Solvable potentials from below for a quadratic-plus-quartic potential in four dimensions

(a) A particle in four dimensions has H = −∇² + V with V = 9r⁴ + 4r² (ħ²/2m = 1). E₀ < E₁ < … are its levels among radial states. Bound the first levels from below, each by its own solvable potential, and enclose the spacing E₁ − E₀.
(b) E₀ < E₁ < … are its levels with angular momentum ℓ = 2. The rest is as in (a).
(c) E₀ < E₁ < … are its levels with angular momentum ℓ = 3. The rest is as in (a).

Bounds are rounded outwards (lower ones down, upper ones up). Percentages and bounds on E₁ − E₀ come from the rounded numbers as printed.

(a) Here ∇²ψ = ψ″ + 3ψ′/r, with weight r³.

By the min–max principle, V ≥ V₀ + C everywhere puts each level at least C above the matching level of V₀. The best V₀ can differ for each n.

Level n = 0. The harmonic potential V₀ = 49r²/4 has levels eₙ = (7/2)(4n + 4). Since
  V − V₀ + 121/64 = 9r⁴ − 33r²/4 + 121/64 = 9(r² − 11/24)² ≥ 0
min–max gives E₀ ≥ 14 − 121/64 = 775/64.

Level n = 1. The harmonic potential V₀ = 81r²/4 has levels eₙ = (9/2)(4n + 4). Since
  V − V₀ + 59/8 = 9r⁴ − 65r²/4 + 59/8 = 9(r² − 65/72)² + 23/576 ≥ 0
min–max gives E₁ ≥ 36 − 59/8 = 229/8.

Level n = 2. The harmonic potential V₀ = 25r² has levels eₙ = 5(4n + 4). Since
  V − V₀ + 49/4 = 9r⁴ − 21r² + 49/4 = 9(r² − 7/6)² ≥ 0
min–max gives E₂ ≥ 60 − 49/4 = 191/4.

Upper bounds. The eigenvalues of H on any two-dimensional subspace, its Ritz values, lie above E₀ and E₁ in turn. Take φ = r^(1/4) e^(−5r²/2) and the orthogonal χ = (r² − 9/20)φ. Matrix elements are taken as (g, Hh) = ∫(g′h′ + Vgh). Averaging over the normalized φ², ⟨rⁿ⁺²⟩/⟨rⁿ⟩ = (2n + 9)/20, so ⟨1/r²⟩ = 4, ⟨r²⟩ = 9/20, ⟨r⁴⟩ = 117/400, ⟨r⁶⟩ = 1989/8000 and ⟨r⁸⟩ = 41769/160000. Then
  (φ, Hφ) = ⟨9r⁴ + 29r² − 5/2 + 1/(16r²)⟩ = 1053/400 + 261/20 − 5/2 + 1/4 = 5373/400
  (φ, Hχ) = ⟨9r⁶ + 499r⁴/20 − 511r²/20 + 27/16 − 9/(320r²)⟩ = 17901/8000 + 58383/8000 − 4599/400 + 27/16 − 9/80 = −387/1000
  (χ, Hχ) = ⟨9r⁸ + 209r⁶/10 − 18711r⁴/400 + 4437r²/200 − 81/80 + 81/(6400r²)⟩ = 375921/160000 + 415701/80000 − 2189187/160000 + 39933/4000 − 81/80 + 81/1600 = 115389/40000
  ‖χ‖² = ⟨r⁴ − 9r²/10 + 81/400⟩ = 117/400 − 81/200 + 81/400 = 9/100
The Ritz values solve (E − 5373/400)(E − 12821/400) = 16641/10000, so E₀ ≤ 9097/400 − √((931/100)² + 16641/10000) < 13.4 and E₁ ≤ 9097/400 + √((931/100)² + 16641/10000) < 32.2.

So 12.1 ≤ E₀ ≤ 13.4 and 28.6 ≤ E₁ ≤ 32.2, which gives 15.2 ≤ E₁ − E₀ ≤ 20.1. Numerically (not certified) the levels are 13.28, 31.95 and 53.68, so the lower bounds 12.1, 28.6 and 47.7 miss by 6.3%, 18% and 32% of the first spacing.

(b) Writing ψ = r²Yf(r), with Y a spherical harmonic, makes f a radial function in 8 dimensions, with ∇²f = f″ + 7f′/r and weight r⁷.

Level n = 0. The harmonic potential V₀ = 81r²/4 has levels eₙ = (9/2)(4n + 8). Since
  V − V₀ + 59/8 = 9r⁴ − 65r²/4 + 59/8 = 9(r² − 65/72)² + 23/576 ≥ 0
min–max gives E₀ ≥ 36 − 59/8 = 229/8.

Level n = 1. The harmonic potential V₀ = 25r² has levels eₙ = 5(4n + 8). Since
  V − V₀ + 49/4 = 9r⁴ − 21r² + 49/4 = 9(r² − 7/6)² ≥ 0
min–max gives E₁ ≥ 60 − 49/4 = 191/4.

Level n = 2. With the same comparison to V₀ = 25r², min–max gives E₂ ≥ 80 − 49/4 = 271/4.

Upper bounds. Take φ = r^(2/3) e^(−3r²) and the orthogonal χ = (r² − 7/9)φ. Averaging over the normalized φ², ⟨rⁿ⁺²⟩/⟨rⁿ⟩ = (3n + 28)/36, so ⟨1/r²⟩ = 18/11, ⟨r²⟩ = 7/9, ⟨r⁴⟩ = 119/162, ⟨r⁶⟩ = 595/729 and ⟨r⁸⟩ = 13685/13122. Then
  (φ, Hφ) = ⟨9r⁴ + 40r² − 8 + 4/(9r²)⟩ = 119/18 + 280/9 − 8 + 8/11 = 6029/198
  (φ, Hχ) = ⟨9r⁶ + 33r⁴ − 460r²/9 + 8 − 28/(81r²)⟩ = 595/81 + 1309/54 − 3220/81 + 8 − 56/99 = −145/198
  (χ, Hχ) = ⟨9r⁸ + 26r⁶ − 799r⁴/9 + 5056r²/81 − 616/81 + 196/(729r²)⟩ = 13685/1458 + 15470/729 − 95081/1458 + 35392/729 − 616/81 + 392/891 = 18116/2673
  ‖χ‖² = ⟨r⁴ − 14r²/9 + 49/81⟩ = 119/162 − 98/81 + 49/81 = 7/54
The Ritz values solve (E − 6029/198)(E − 5176/99) = 21025/5082, so E₀ ≤ 16381/396 − √((131/12)² + 21025/5082) < 30.3 and E₁ ≤ 16381/396 + √((131/12)² + 21025/5082) < 52.5.

So 28.6 ≤ E₀ ≤ 30.3 and 47.7 ≤ E₁ ≤ 52.5, which gives 17.4 ≤ E₁ − E₀ ≤ 23.9. Numerically (not certified) the levels are 30.22, 52.30 and 76.61, so the lower bounds 28.6, 47.7 and 67.7 miss by 7.3%, 21% and 40% of the first spacing.

(c) Writing ψ = r³Yf(r), with Y a spherical harmonic, makes f a radial function in 10 dimensions, with ∇²f = f″ + 9f′/r and weight r⁹.

Level n = 0. The harmonic potential V₀ = 25r² has levels eₙ = 5(4n + 10). Since
  V − V₀ + 49/4 = 9r⁴ − 21r² + 49/4 = 9(r² − 7/6)² ≥ 0
min–max gives E₀ ≥ 50 − 49/4 = 151/4.

Level n = 1. With the same comparison to V₀ = 25r², min–max gives E₁ ≥ 70 − 49/4 = 231/4.

Level n = 2. The harmonic potential V₀ = 36r² has levels eₙ = 6(4n + 10). Since
  V − V₀ + 256/9 = 9r⁴ − 32r² + 256/9 = 9(r² − 16/9)² ≥ 0
min–max gives E₂ ≥ 108 − 256/9 = 716/9.

Upper bounds. Take φ = √r·e^(−3r²) and the orthogonal χ = (r² − 11/12)φ. Averaging over the normalized φ², ⟨rⁿ⁺²⟩/⟨rⁿ⟩ = (n + 11)/12, so ⟨1/r²⟩ = 4/3, ⟨r²⟩ = 11/12, ⟨r⁴⟩ = 143/144, ⟨r⁶⟩ = 715/576 and ⟨r⁸⟩ = 12155/6912. Then
  (φ, Hφ) = ⟨9r⁴ + 40r² − 6 + 1/(4r²)⟩ = 143/16 + 110/3 − 6 + 1/3 = 639/16
  (φ, Hχ) = ⟨9r⁶ + 127r⁴/4 − 164r²/3 + 27/4 − 11/(48r²)⟩ = 715/64 + 18161/576 − 451/9 + 27/4 − 11/36 = −139/144
  (χ, Hχ) = ⟨9r⁸ + 47r⁶/2 − 4597r⁴/48 + 2623r²/36 − 22/3 + 121/(576r²)⟩ = 12155/768 + 33605/1152 − 657371/6912 + 28853/432 − 22/3 + 121/432 = 33275/3456
  ‖χ‖² = ⟨r⁴ − 11r²/6 + 121/144⟩ = 143/144 − 121/72 + 121/144 = 11/72
The Ritz values solve (E − 639/16)(E − 3025/48) = 19321/3168, so E₀ ≤ 2471/48 − √((277/24)² + 19321/3168) < 39.7 and E₁ ≤ 2471/48 + √((277/24)² + 19321/3168) < 63.3.

So 37.7 ≤ E₀ ≤ 39.7 and 57.7 ≤ E₁ ≤ 63.3, which gives 18.0 ≤ E₁ − E₀ ≤ 25.6. Numerically (not certified) the levels are 39.65, 63.11 and 88.54, so the lower bounds 37.7, 57.7 and 79.5 miss by 8.3%, 23% and 39% of the first spacing.